Building a superpotential for a linear potential with an exponential centre, one function at a time

In the continuum in three dimensions, H = −∇² + V(r) (ħ = 1, mass ½), with V(r) = r − 2e^(−3r). Bound the lowest level E with ℓ = 0 and with ℓ = 1 by factorizing H. Errors are relative to the kinetic energy.

Bounds are rounded outwards (lower ones down, upper ones up). Errors come from the printed numbers, unless stated otherwise.

For ℓ = 0 and any φ(r), let A = d/dr − 1/r + φ. On reduced radial functions H = A†A + L, where L = V + φ′ + 2φ/r − φ², so E ≥ inf L (Barta), as A†A ≥ 0. If the solution of Au = 0 has a finite norm and energy, it gives the upper bound ⟨L⟩. Maximizing inf L is a convex problem. Of 32 candidate terms, each step adds the one that does best and can be rounded and proved in interval arithmetic, with near ties going to the shorter formula. A few of the others, picked by rank, are compared with it, using unrounded and uncertified optima. The tables give each step's bounds, L at a few radii, and the time to round and prove the lower bound. Errors are measured from the middle of the node count's interval.

1. Alone, √r leaves an error of 9.9%. Using √(0.5 + r) instead would make it 2.0 times as large, and using r e^(−0.5r) instead would make it 3.3 times as large. With φ = 0.74√r, L = 1.85/√r + 0.4524r − 2e^(−3r) ≥ 2.166, tightest at r ≈ 1.5. Here u = r exp(−37r^(3/2)/75).
2. Adding r/√(25 + r²) removes 85% of the error. That gain would be 93% as large with r e^(−r), under 1% with a constant and under 1% with 1/r. With φ = 0.52√r + 0.94r/√(25 + r²), L = 1.3/√r + 0.7296r + 2.82/√(25 + r²) − 0.9776r^(3/2)/√(25 + r²) − 0.8836r²/(25 + r²) − 0.94r²/(25 + r²)^(3/2) − 2e^(−3r) ≥ 2.237, tightest at r ≈ 0.53 and 1.9. Here u = r exp(−26r^(3/2)/75 − 0.94√(25 + r²)).
3. Adding r e^(−r²) removes 58% of the error. That gain would be 86% as large with r/(25 + r²), 3.1% with 1/(2 + r) and under 1% with 1/r. With φ = 0.45√r + 1.212r/√(25 + r²) + 0.0454r e^(−r²), φ′ = 0.225/√r + 30.3/(25 + r²)^(3/2) + 0.0454(1 − 2r²)e^(−r²) and L ≥ 2.2444, tightest at r ≈ 0.44, 1.4 and 2.5.

A validated node count gives 2.2498434 < E < 2.2498435, with a kinetic energy near 0.847.
step | lower | error | upper | error | L(0.2) | L(0.79) | L(1.4) | L(2.2) | L(4) | time
1 | 2.166 | 9.9% | 2.2534 | 0.42% | 3.130 | 2.252 | 2.167 | 2.240 | 2.735 | 10 ms
2 | 2.237 | 1.5% | 2.24997 | 0.015% | 2.500 | 2.247 | 2.244 | 2.240 | 2.385 | 70 ms
3 | 2.2444 | 0.64% | 2.249879 | 0.0042% | 2.4048 | 2.2538 | 2.2445 | 2.2458 | 2.3104 | 0.1 s

Refitting without one term multiplies the final unrounded error by 46 (√r), 7.4 (r/√(25 + r²)) and 2.3 (r e^(−r²)). At step 3 the dual optimum (uncertified), the lowest-energy distribution that these terms can't rule out, puts probabilities 0.1645, 0.6259 and 0.2096 at r ≈ 0.448, 1.43 and 2.54. Its ⟨r⟩ ≈ 1.50 and ⟨V⟩ ≈ 1.40 compare with the true 1.50 and 1.40.

For ℓ = 1, L = V + φ′ + 4φ/r − φ².

1. Alone, √r leaves an error of 9.1%. Using √(0.5 + r) instead would make it 1.5 times as large, and using r/√(1 + r²) instead would make it 2.5 times as large. With φ = 0.7√r, L = 3.15/√r + 0.51r − 2e^(−3r) ≥ 3.24, tightest at r ≈ 2.1. Here u = r² exp(−7r^(3/2)/15).
2. Adding r/(100 + r²) removes 99% of the error. That gain would be 99% as large with r e^(−0.01r²). With φ = 0.339√r + 25.765r/(100 + r²), L = 1.5255/√r + 0.885079r + 128.825/(100 + r²) − 17.46867r^(3/2)/(100 + r²) − 715.365225r²/(100 + r²)² − 2e^(−3r) ≥ 3.3428, tightest at r ≈ 0.79, 1.8 and 2.8. Here u = r² (100 + r²)^(−12.8825) exp(−0.226r^(3/2)).
3. Adding r e^(−0.01r²) removes 48% of the error. That gain would be 43% as large with r/√(100 + r²). With φ = 0.34√r + 57r/(100 + r²) − 0.31301r e^(−0.01r²), φ′ = 0.17/√r − 57(10 + r)(r − 10)/(100 + r²)² + 0.0062602(r² − 50)e^(−0.01r²) and L ≥ 3.34352, tightest at r ≈ 1.6 and 3.4.

A validated node count gives 3.34430936 < E < 3.34430937, with a kinetic energy near 1.14.
step | lower | error | upper | error | L(0.6) | L(1.4) | L(2.2) | L(3) | L(5) | time
1 | 3.24 | 9.1% | 3.3511 | 0.60% | 4.04 | 3.35 | 3.24 | 3.35 | 3.96 | 10 ms
2 | 3.3428 | 0.13% | 3.344336 | 0.0023% | 3.3470 | 3.3432 | 3.3430 | 3.3430 | 3.4312 | 60 ms
3 | 3.34352 | 0.069% | 3.3443111 | 0.00015% | 3.34925 | 3.34378 | 3.34418 | 3.34388 | 3.3674 | 0.1 s

At step 3 the dual optimum (uncertified), the lowest-energy distribution that these terms can't rule out, puts probabilities 0.65 and 0.35 at r ≈ 1.61 and 3.34. Its ⟨r⟩ ≈ 2.22 and ⟨V⟩ ≈ 2.21 compare with the true 2.22 and 2.20.

These factorizations alone put the excitation energy between 1.0936 and 1.1000.